Bounds on the spin states of a dimer of edge-sharing t₂g ions with two electrons

The cluster has six orbitals and two electrons, with model parameters in eV:
- ion A: orbitals xz, yz and xy at ε = 0, with xy raised by 0.3; U = 3, J = 0.7
- ion B: orbitals xz, yz and xy at ε = −2, with xy raised by 0.3; U = 3, J = 0.7
Each atom has Σ εᵢnᵢ + U Σ nᵢ↑nᵢ↓, plus Kanamori's (U − 5J/2)nᵢnⱼ − 2J Sᵢ·Sⱼ + J(c†ᵢ↑c†ᵢ↓cⱼ↓cⱼ↑ + h.c.) for each pair of its orbitals. The hopping −t Σσ (c†ᵢσ cⱼσ + h.c.) has t = 0.4 for A(xy)–B(xy); t = −0.2 for A(xz)–B(yz) and A(yz)–B(xz).

E(S) is this finite model's lowest energy with total spin S, measured from −3.1 eV, the rounded minimum without hopping. Which spin is lowest, and how much of the Hilbert space does a proof need?

Bounds are rounded outwards (lower ones down, upper ones up, after a tiny safety margin that can shift even round values). Unless stated otherwise, differences and percentages come from the printed numbers, and those marked ≤ are rounded up.

Write n(s) for an atom with n electrons and spin s. The atomic multiplets used below are
- A: 0(0) at 0; 1(1/2) at 0 and 0.3; 2(1) at 0.9; 2(0) at 2.3, 2.659 and 4.641
- B: 0(0) at 0; 1(1/2) at −2 and −1.7; 2(1) at −3.1; 2(0) at −1.7, −1.341 and 0.641

Sort the states of spin S into classes by the multiplet on each atom. If a state's parts have lengths xₖ, then ⟨H⟩ ≥ Σ fₖxₖ² − 2Σ τₖₗxₖxₗ, where fₖ is class k's atomic energy and τₖₗ, for l < k, is the norm of the hopping between two classes. So this comparison matrix's lowest eigenvalue bounds E(S) from below. H also conserves the parity of the electron count in each of {A(xz), B(yz)}, {A(yz), B(xz)} and {A(xy), B(xy)}, so each parity sector can have its own matrix, and E(S) is at least the least of their bounds. Numerically a lowest state lies in (even, even, even) for S = 0 and (odd, odd, even) for S = 1. There the matrix has eight classes for S = 0 and three classes for S = 1.

class | A B | f | τ to earlier rows, S = 0 | τ to earlier rows, S = 1 | x² at the bound, S = 1 | true weight
1 | 0(0) 2(1) | 0 | no such state | – | 0.943 | 0.943
2 | 1(1/2) 1(1/2) | 1.1 | – | 0.283 to 1 | 0.057 | 0.057
3 | 0(0) 2(0) | 1.4 | 0.283 to 2 | no such state | – | –
4 | 1(1/2) 1(1/2) | 1.7 | – | no such state | – | –
5 | 0(0) 2(0) | 1.759 | 0.195 to 2, 0.410 to 4 | no such state | – | –
6 | 0(0) 2(0) | 3.741 | 0.205 to 2, 0.390 to 4 | no such state | – | –
7 | 2(1) 0(0) | 4 | no such state | 0.283 to 2 | 0.0003 | 0.0003
8 | 2(0) 0(0) | 5.4 | 0.283 to 2 | no such state | – | –
9 | 2(0) 0(0) | 5.759 | 0.195 to 2, 0.410 to 4 | no such state | – | –
10 | 2(0) 0(0) | 7.741 | 0.205 to 2, 0.390 to 4 | no such state | – | –

With their entries unrounded, the matrices' lowest eigenvalues are at least 0.8360 and −0.0696. Next, keep all states below a cut in f. Alone they give an upper bound. Keeping their coupling to the rest, whose own block is replaced by floors from its comparison matrix, gives a lower bound. For S = 1 the cuts keep 3, 12 and 15 of 15 states. The last row is a verified diagonalization, and the others took 0.09 s in all.

method | E(0) | E(1)
classes by charge alone | ≥ 0.621 | ≥ −0.165
classes by multiplet | ≥ 0.836 | ≥ −0.070
classes by multiplet and parity | ≥ 0.836 | ≥ −0.070
cut at 1 eV | ≥ 0.836 | [−0.070, 0.001]
cut at 3 eV | [0.916, 0.930] | [−0.070, −0.068]
cut at 6 eV | [0.916, 0.917] | [−0.070, −0.069]
all states | [0.9166, 0.9167] | [−0.0696, −0.0695]

For S = 1 the multiplet bound in the sector shown is tight to 10⁻⁶ eV before rounding. The ground state is a triplet, and the singlet is 986.1 to 986.3 meV higher. Given its upper bound, the rows down to classes by charge alone already exclude the other spin shown.

With every hopping scaled, the bound by multiplet and parity and a numerical eigenvector give these brackets.

factor | E(0) | E(1) | width/|E(1)|
0.25 | [1.0777, 1.0831] | [−0.00454, −0.00453] | –
0.5 | [1.019, 1.040] | [−0.01797, −0.01796] | ≤0.06%
1.5 | [0.582, 0.774] | [−0.14927, −0.14926] | ≤0.01%
2 | [0.272, 0.580] | [−0.25087, −0.25086] | ≤0.01%